A one-dimensional cluster A₂B₂ with contact forces

The real line holds two bosons A of mass 3 and two bosons B of mass 1. H = Σpᵢ²/2mᵢ + Σgᵢⱼδ(xᵢ − xⱼ) over six pairs (ħ = 1), where g(AA) = −4, g(AB) = −3 and g(BB) = 1. Is A₂B₂ stable, and where is the bottom E of its spectrum?

Decimal bounds, including those on the margin of stability, are rounded outwards (lower ones down, upper ones up). Percentages come from the printed bounds.

A pair of reduced mass μ has the cusp exp(−κ|x|), with κ = −μg: κ(AA) = 4 × 3/2 = 6, κ(AB) = 3 × 3/4 = 9/4 and κ(BB) = −1 × 1/2 = −1/2. So A₂ is bound at −½ × 6 × 4 = −12 and AB is bound at −½ × 9/4 × 3 = −27/8.

Hall–Post: the internal kinetic energy is the sum of the pairs' relative ones with weights (mᵢ + mⱼ)/8, and each weight divides that pair's energy. Dropping the BB repulsion leaves E ≥ −12/(3/4) − 4 × (27/8)/(1/2) = −43.

Barta: E is at least the least Hψ/ψ of any positive ψ. The product ψ of the six cusps cancels every δ, and decays in each gap at the rate a = Σκ of the pairs spanning it. With vᵢ = −∂ᵢ ln ψ/mᵢ, the four orderings up to reflection have
ordering | a | v | Hψ/ψ = −Σ½mv² | probability
AABB | 21/2, 9, 4 | −7/2, 1/2, 5, 4 | −147/8 − 3/8 − 25/2 − 8 = −157/4 | 0.3074
ABAB | 21/2, 10, 4 | −7/2, 1/2, 2, 4 | −147/8 − 1/8 − 6 − 8 = −65/2 | 0.2767
ABBA | 21/2, 10, 21/2 | −7/2, 1/2, −1/2, 7/2 | −147/8 − 1/8 − 1/8 − 147/8 = −37 | 0.0527
BAAB | 4, 10, 4 | −4, −2, 2, 4 | −8 − 6 − 6 − 8 = −28 | 0.3632
The least value, in AABB, proves E ≥ −157/4 = −39.2500. The probabilities go as 1/Πa, halved for ABBA and BAAB with no separate mirror image, and averaging with their unrounded values gives E ≤ −120868/3643 ≤ −33.1781.

The v need not be a gradient. Squaring ∂ᵢ + mᵢvᵢ proves E ≥ −max Σ½mv² whenever the separation speeds of two neighbours, before and after their exchange, add up to at least −2g: 8 for AA, 6 for AB and −2 for BB. The optimum rounds to this, with v reversed and negated in mirror images.
ordering | v | Σ½mv²
AABB | −3.33, 0.67, 4.49, 3.49 | 33.4768
ABAB | −3.46, −0.1, 2.08, 4.25 | 33.48325
ABBA | −3.33, 0.5, −0.5, 3.33 | 33.5167
BAAB | −4.64, −2, 2, 4.64 | 33.5296
In AABB, for instance, AA has 2 × 4 = 8, AB has 3.82 + 2.18 = 6 with ABAB and BB has 2 × (−1) = −2. Hence E ≥ −33.5296.

For an upper bound, let the rate in a gap depend freely on the two groups that it separates: a = 10.3 for A–AB₂, 4.2 for B–A₂B, 8.6 for A₂–B₂ and 10.3 for AB–AB.
ordering | probability | v | Σ½mv² | contacts Σga
AABB | 0.3301 | −103/30, 17/30, 4.4, 4.2 | 36.66 | −41.2 − 25.8 + 4.2 = −62.8
ABAB | 0.2757 | −103/30, 0, 61/30, 4.2 | 32.70 | −30.9 − 30.9 − 12.6 = −74.4
ABBA | 0.0562 | −103/30, 0, 0, 103/30 | 35.36 | −30.9 + 10.3 − 30.9 = −51.5
BAAB | 0.3380 | −4.2, −61/30, 61/30, 4.2 | 30.04 | −12.6 − 41.2 − 12.6 = −66.4
The unrounded entries give E ≤ −33.3182, and sums of 3, 8 and 24 such functions, with identical particles told apart and then symmetrized, give −33.3549, −33.3857 and −33.3910 (1.2 s).

Against E ≤ −33.3910, relative gaps are 29% for Hall–Post, 18% for Barta and 0.32% for the unrounded v, whose bound is −33.4972 (10 ms). Dropping the BB repulsion lowers that to −35.477. Uncertified, the optimum's multipliers (and the trial state) give probability 0.360 (0.342) to AABB, 0.307 (0.324) to BAAB and 0.274 (0.278) to ABAB, the trial state's three likeliest orderings, while ⟨δ⟩ is 6.87 (6.86) for AA, 3.44 (3.44) for AB and 1.81 (1.91) for BB.

The same bound on the fragments gives thresholds of at least −23.5743 for B + A₂B, −12 for A₂ + B₂, −27/4 for AB + AB and at least −5.9050 for A + AB₂. So A₂B₂ is stable, by at least 9.8167, or about 29% of |E|.